Density-matrix bounds for HBF⁺ as the orbital space grows

The model geometry is linear, with these bond lengths in Å: B–F 1.21; B–H 1.19. H(M) is the Coulomb Hamiltonian of 10 electrons in the 5 highest filled orbitals of restricted Hartree–Fock/cc-pVDZ and the first M − 5 of their MP2 natural virtual orbitals, with 2 inner orbitals (2 a₁) kept full. This finite model is defined by its integrals in double precision, and its lower bounds say nothing about the continuum.

Orbitals (C2v labels; main atomic weights; outer means beyond the valence shells):
1 (a₁): mainly s (σ); F 2s 78%, B 2p 12%
2 (a₁): σ on F; F 2p 84%, F 2s 8%
3 (b₁), 4 (b₂): F 2pπ
5 (a₁): σ(B–H); H 1s 39%, B 2s 31%
6 (b₁), 7 (b₂): B 2pπ
8 (a₁): partly outer σ
9 (a₁): outer F sσ
10 (a₁): σ*(B–H); H 1s 54%, B 2p 20%

E(M) is its lowest singlet eigenvalue, in millihartree (mEh) from the Hartree–Fock determinant Φ, at −124.4061 hartree. How tight are the lower bounds at M = 7, 8, 9 and 10, and does a bound for one space hold in the next?

Energy bounds are rounded outwards (lower ones down, upper ones up), and the tabulated MP2, CCSD and CCSD(T) energies towards E. The gaps and percentages that follow come from the printed numbers.

⟨H⟩ is linear in the one- and two-electron density matrices (the moments), so its minimum under conditions that every state obeys is a lower bound, here certified in interval arithmetic. The minimizing moments are called the optimum. With annihilators a, occupations n = a†a and their total N, ⟨B†B⟩ ≥ 0 for any linear combination B of monomials aa (D), a†a† (Q) or a†a (G). For aaa (T1) or a†aa (T2), the three-electron terms cancel in ⟨B†B + BB†⟩ ≥ 0. The moments are spin-invariant, and obey the sum rules ⟨X(N − 10)⟩ = ⟨XS_z⟩ = 0 for X = 1 or a†a.

The MP2 occupations of orbitals 6 to 10 are 0.026, 0.026, 0.022, 0.0083, 0.0074. Full CI gives the trial states Ψ, which are numerically exact.
M | determinants | totally symmetric singlet functions | distinct moments | E ≤
7 | C(7,5)² = 441 | 60 | 209 | −52.3717
8 | C(8,5)² = 3,136 | 328 | 352 | −102.022
9 | C(9,5)² = 15,876 | 1,436 | 570 | −131.956
10 | C(10,5)² = 63,504 | 5,180 | 890 | −147.494

Lower bounds, each with its gap over the correlation energy −E(M) and its seconds:
M | DQ | DQG | DQG+T1 | DQG+T1+T2
7 | −170.1 (225%, 0.1) | −53.120 (1.4%, 0.3) | −52.960 (1.1%, 0.5) | −52.4855 (0.22%, 2.0)
8 | −601 (489%, 0.2) | −104.90 (2.8%, 0.4) | −104.29 (2.2%, 0.9) | −102.255 (0.23%, 4.7)
9 | −961 (628%, 0.4) | −139.90 (6.0%, 0.9) | −135.94 (3.0%, 1.7) | −132.283 (0.25%, 12)
10 | −1194 (710%, 1.1) | −159.76 (8.3%, 2.2) | −152.54 (3.4%, 4.3) | −147.883 (0.26%, 28)

At M = 7 (moments are uncertified), the DQG optimum violates T1, for example on orbitals 1 [mainly s (σ)], 2 [σ on F], 3 [F 2pπ], 5 [σ(B–H)] and 6 [B 2pπ]. Take B₁ = a₅↓a₅↑a₃↑, B₂ = a₃↑a₁↓a₁↑, B₃ = a₃↑a₂↓a₂↑ and B₄ = a₆↓a₆↑a₃↑ (braces are anticommutators).
rounded mean of | Ψ | DQG
{B₁†, B₁} = n₃↑n₅↑n₅↓ + (1−n₃↑)(1−n₅↑)(1−n₅↓) = 1 − n₃↑ − n₅↑ − n₅↓ + n₃↑n₅↑ + n₃↑n₅↓ + n₅↑n₅↓ | 0.98982 | 0.98954
{B₂†, B₂} = n₁↑n₁↓n₃↑ + (1−n₁↑)(1−n₁↓)(1−n₃↑) | 0.98980 | 0.98950
{B₃†, B₃} = n₂↑n₂↓n₃↑ + (1−n₂↑)(1−n₂↓)(1−n₃↑) | 0.98957 | 0.98925
{B₄†, B₄} = n₃↑n₆↑n₆↓ + (1−n₃↑)(1−n₆↑)(1−n₆↓) | 0.00040 | 0.00023
{B₁†, B₂} = [n₃↑ + (1−n₃↑)]a†₅↑a†₅↓a₁↓a₁↑ = a†₅↑a†₅↓a₁↓a₁↑ | 0.00009 | 0.00014
{B₁†, B₃} = [n₃↑ + (1−n₃↑)]a†₅↑a†₅↓a₂↓a₂↑ = a†₅↑a†₅↓a₂↓a₂↑ | 0.00015 | 0.00021
{B₁†, B₄} = [n₃↑ + (1−n₃↑)]a†₅↑a†₅↓a₆↓a₆↑ = a†₅↑a†₅↓a₆↓a₆↑ | −0.00611 | −0.00832
{B₂†, B₃} = [n₃↑ + (1−n₃↑)]a†₁↑a†₁↓a₂↓a₂↑ = a†₁↑a†₁↓a₂↓a₂↑ | 0.00020 | 0.00021
{B₂†, B₄} = [n₃↑ + (1−n₃↑)]a†₁↑a†₁↓a₆↓a₆↑ = a†₁↑a†₁↓a₆↓a₆↑ | −0.00782 | −0.00816
{B₃†, B₄} = [n₃↑ + (1−n₃↑)]a†₂↑a†₂↓a₆↓a₆↑ = a†₂↑a†₂↓a₆↓a₆↑ | −0.01235 | −0.01264
For B = B₁ + B₂ + B₃ + 83B₄, the last column gives ⟨B†B + BB†⟩ = 0.98954 + 0.98950 + 0.98925 + 6889×0.00023 + 2×0.00014 + 2×0.00021 − 166×0.00832 + 2×0.00021 − 166×0.00816 − 166×0.01264 = −0.28004, against 1.36319 in Ψ. Alone, this 4×4 block gains next to nothing.

At M = 7, the DQG optimum violates T2, for example on orbitals 3, 4 [F 2pπ] and 6 [B 2pπ]. Take B₁ = a†₄↓a₄↑a₃↑ and B₂ = a†₆↓a₆↑a₃↑.
rounded mean of | Ψ | DQG
{B₁†, B₁} = n₃↑n₄↑(1−n₄↓) + (1−n₃↑)(1−n₄↑)n₄↓ = n₄↓ + n₃↑n₄↑ − n₃↑n₄↓ − n₄↑n₄↓ | 0.00379 | 0.00344
{B₂†, B₂} = n₃↑n₆↑(1−n₆↓) + (1−n₃↑)(1−n₆↑)n₆↓ | 0.00021 | 0.00030
{B₁†, B₂} = [n₃↑ + (1−n₃↑)]a†₄↑a†₆↓a₆↑a₄↓ = a†₄↑a†₆↓a₆↑a₄↓ | 0.00087 | 0.00125
In the last column the cross term's size exceeds the Cauchy–Schwarz limit √(0.00344×0.00030) = 0.00102. For B = B₁ − 3B₂, ⟨B†B + BB†⟩ = 0.00344 + 9×0.00030 − 6×0.00125 = −0.00136, against 0.00046 in Ψ. Alone, this 2×2 block gives E ≥ −53.115, closing 0.7% of the gap.

At M = 8, the DQG optimum violates T1, for example on orbitals 2 [σ on F], 3 [F 2pπ] and 6 [B 2pπ]. Take B₁ = a₆↑a₂↓a₂↑ and B₂ = a₆↑a₃↓a₃↑.
rounded mean of | Ψ | DQG
{B₁†, B₁} = n₂↑n₂↓n₆↑ + (1−n₂↑)(1−n₂↓)(1−n₆↑) = 1 − n₂↑ − n₂↓ − n₆↑ + n₂↑n₂↓ + n₂↑n₆↑ + n₂↓n₆↑ | 0.01099 | 0.01113
{B₂†, B₂} = n₃↑n₃↓n₆↑ + (1−n₃↑)(1−n₃↓)(1−n₆↑) | 0.00052 | 0.00012
{B₁†, B₂} = [n₆↑ + (1−n₆↑)]a†₂↑a†₂↓a₃↓a₃↑ = a†₂↑a†₂↓a₃↓a₃↑ | 0.00140 | 0.00166
In the last column the cross term's size exceeds the Cauchy–Schwarz limit √(0.01113×0.00012) = 0.00116. For B = B₁ − 5B₂, ⟨B†B + BB†⟩ = 0.01113 + 25×0.00012 − 10×0.00166 = −0.00247, against 0.00999 in Ψ. Alone, this 2×2 block gains next to nothing.

At M = 8, the DQG optimum violates T2, for example on orbitals 2 [σ on F], 3, 4 [F 2pπ], 5 [σ(B–H)] and 6, 7 [B 2pπ]. Take B₁ = a†₅↓a₇↑a₆↑, B₂ = a†₂↓a₄↑a₃↑ and B₃ = a†₅↓a₄↑a₃↑, with {B₁†, B₂} = 0.
rounded mean of | Ψ | DQG
{B₁†, B₁} = (1−n₅↓)n₆↑n₇↑ + n₅↓(1−n₆↑)(1−n₇↑) = n₅↓ − n₅↓n₆↑ − n₅↓n₇↑ + n₆↑n₇↑ | 0.97796 | 0.97713
{B₂†, B₂} = (1−n₂↓)n₃↑n₄↑ + n₂↓(1−n₃↑)(1−n₄↑) | 0.00610 | 0.00570
{B₃†, B₃} = n₃↑n₄↑(1−n₅↓) + (1−n₃↑)(1−n₄↑)n₅↓ | 0.00195 | 0.00143
{B₁†, B₃} = [(1−n₅↓) + n₅↓]a†₆↑a†₇↑a₄↑a₃↑ = a†₆↑a†₇↑a₄↑a₃↑ | −0.03677 | −0.03646
{B₂†, B₃} = −[n₃↑n₄↑ − (1−n₃↑)(1−n₄↑)]a†₅↓a₂↓ = (1 − n₃↑ − n₄↑)a†₅↓a₂↓ | −0.00078 | −0.00119
For B = B₁ + 4B₂ + 22B₃, the last column gives ⟨B†B + BB†⟩ = 0.97713 + 16×0.00570 + 484×0.00143 − 44×0.03646 − 176×0.00119 = −0.05323, against 0.26420 in Ψ. Alone, this 3×3 block gains next to nothing.

The best bounds enclose the fall in E at each step. The last two columns name the first trial state that lies below the smaller space's lower bound.
step | at least | at most | undercuts DQG | undercuts DQ
7 → 8 | −52.4855 − (−102.022) = 49.5365 | −52.3717 − (−102.255) = 49.8833 | M = 8 | none here
8 → 9 | −102.255 − (−131.956) = 29.701 | −102.022 − (−132.283) = 30.261 | M = 9 | none here
9 → 10 | −132.283 − (−147.494) = 15.211 | −131.956 − (−147.883) = 15.927 | M = 10 | none here
So a bound does not carry over: the best one for M = 7, 8 or 9 is provably false in the next space.

Floating-point approximations, and the side of E(M) on which the bounds put them:
M | MP2 | CCSD | CCSD(T)
7 | −46.0 above | −51.59 above | −52.251 above
8 | −101.34 above | −100.45 above | −101.78 above
9 | −133.87 below | −130.11 above | −131.59 above
10 | −144.7 above | −145.60 above | −147.09 above
With all 26 virtual orbitals, MP2 gives −250.0.